A particle on a graph of six sites and nine bonds with one lead

A particle hops with amplitude −1 along the bonds 1–2, 1–3, 2–4, 2–5, 3–4, 3–5, 4–5, 4–6, 5–6, and along semi-infinite chains: one at site 1. The graph's sites have energies ε, and the chains' sites 0. Is the bottom of the spectrum, E₀, a bound state below the band edge −2?
  (a) ε = (0, 0, 1, 0, 0, 1)
  (b) ε = (0, 1, 0, 0, 0, 3)
  (c) ε = (0, 1, 1, 1, 1, 1)
  (d) ε = (0, 1, 1, 1, 0, 1)

Bounds are rounded outwards (lower ones down, upper ones up). Percentages come from the rounded numbers as printed.

(a) No hopping is positive, so for any positive ψ, H minus the ratios Hψ/ψ is a sum of squares. The least ratio is therefore a lower bound, even if ψ is not normalizable. Let ψ change by a factor x with each step out along a chain, where the ratio is then −x − 1/x. With x = 2/5 and ψ = (8, 12, 9, 14, 14, 7), Hψ on the graph is
  −12 − 9 − 16/5 = −121/5, −8 − 14 − 14 = −36, 9 − 8 − 14 − 14 = −27, −12 − 9 − 14 − 7 = −42, −12 − 9 − 14 − 7 = −42, 7 − 14 − 14 = −21
The least ratio is −121/40 there and −29/10 outside, so E₀ ≥ −3.025.

For an upper bound, take x = 2/5 and ψ = (5, 7, 5, 8, 8, 4). A chain at site i has the amplitudes ψᵢx, ψᵢx², …, which add ψᵢ²x²/(1 − x²) to the squared norm and −2ψᵢ²x/(1 − x²) to the energy. Over the chains Σψᵢ² = 25, so ⟨H⟩ = [−2(35 + 25 + 56 + 56 + 40 + 40 + 64 + 32 + 32) + 25 + 16 − 25·(20/21)]/[243 + 25·(4/21)] ≤ −2.9980. As that is below −2, the particle binds.

Hence −3.025 ≤ E₀ ≤ −2.9980, a gap of 2.7% of the trial state's binding energy (2.998 − 2 = 0.998). Numerically (uncertified) E₀ ≈ −3.0006, so the lower bound has 90% of the slack.

(b) With x = 2/5 and ψ = (11, 12, 16, 18, 18, 7), Hψ is
  −12 − 16 − 22/5 = −162/5, 12 − 11 − 18 − 18 = −35, −11 − 18 − 18 = −47, −12 − 16 − 18 − 7 = −53, −12 − 16 − 18 − 7 = −53, 21 − 18 − 18 = −15
The least ratio is −162/55 there and −29/10 outside, so E₀ ≥ −162/55 ≥ −2.9455.

For an upper bound, take x = 2/5 and ψ = (6, 6, 8, 9, 9, 3). Over the chains Σψᵢ² = 36, so ⟨H⟩ = [−2(36 + 48 + 54 + 54 + 72 + 72 + 81 + 27 + 27) + 36 + 27 − 36·(20/21)]/[307 + 36·(4/21)] = −6393/2197 ≤ −2.9098. As that is below −2, the particle binds.

Hence −2.9455 ≤ E₀ ≤ −2.9098, a gap of 3.9% of the trial state's binding energy (2.9098 − 2 = 0.9098). Numerically E₀ ≈ −2.9115, so the lower bound has 95% of the slack.

(c) With x = 4/7 and ψ = (27, 24, 24, 27, 27, 16), Hψ is
  −24 − 24 − 108/7 = −444/7, 24 − 27 − 27 − 27 = −57, 24 − 27 − 27 − 27 = −57, 27 − 24 − 24 − 27 − 16 = −64, 27 − 24 − 24 − 27 − 16 = −64, 16 − 27 − 27 = −38
The least ratio is −19/8 there and −65/28 outside, so E₀ ≥ −19/8 = −2.375.

For an upper bound, take x = 5/9 and ψ = (7, 6, 6, 7, 7, 4). Over the chains Σψᵢ² = 49, so ⟨H⟩ = [−2(42 + 42 + 42 + 42 + 42 + 42 + 49 + 28 + 28) + 36 + 36 + 49 + 49 + 16 − 49·(45/28)]/[235 + 49·(25/56)] = −1618/685 ≤ −2.3620. As that is below −2, the particle binds.

Hence −2.375 ≤ E₀ ≤ −2.3620, a gap of 3.6% of the trial state's binding energy (2.362 − 2 = 0.362). Numerically E₀ ≈ −2.3641, so the lower bound has 84% of the slack.

(d) With x = 1/2 and ψ = (15, 16, 16, 19, 24, 12), Hψ is
  −16 − 16 − 15/2 = −79/2, 16 − 15 − 19 − 24 = −42, 16 − 15 − 19 − 24 = −42, 19 − 16 − 16 − 24 − 12 = −49, −16 − 16 − 19 − 12 = −63, 12 − 19 − 24 = −31
The least ratio is −79/30 there and −5/2 outside, so E₀ ≥ −79/30 ≥ −2.6334.

For an upper bound, take x = 1/2 and ψ = (4, 4, 4, 5, 6, 3). Over the chains Σψᵢ² = 16, so ⟨H⟩ = [−2(16 + 16 + 20 + 24 + 20 + 24 + 30 + 15 + 18) + 16 + 16 + 25 + 9 − 16·(4/3)]/[118 + 16·(1/3)] = −482/185 ≤ −2.6054. As that is below −2, the particle binds.

Hence −2.6334 ≤ E₀ ≤ −2.6054, a gap of 4.6% of the trial state's binding energy (2.6054 − 2 = 0.6054). Numerically E₀ ≈ −2.6096, so the lower bound has 85% of the slack.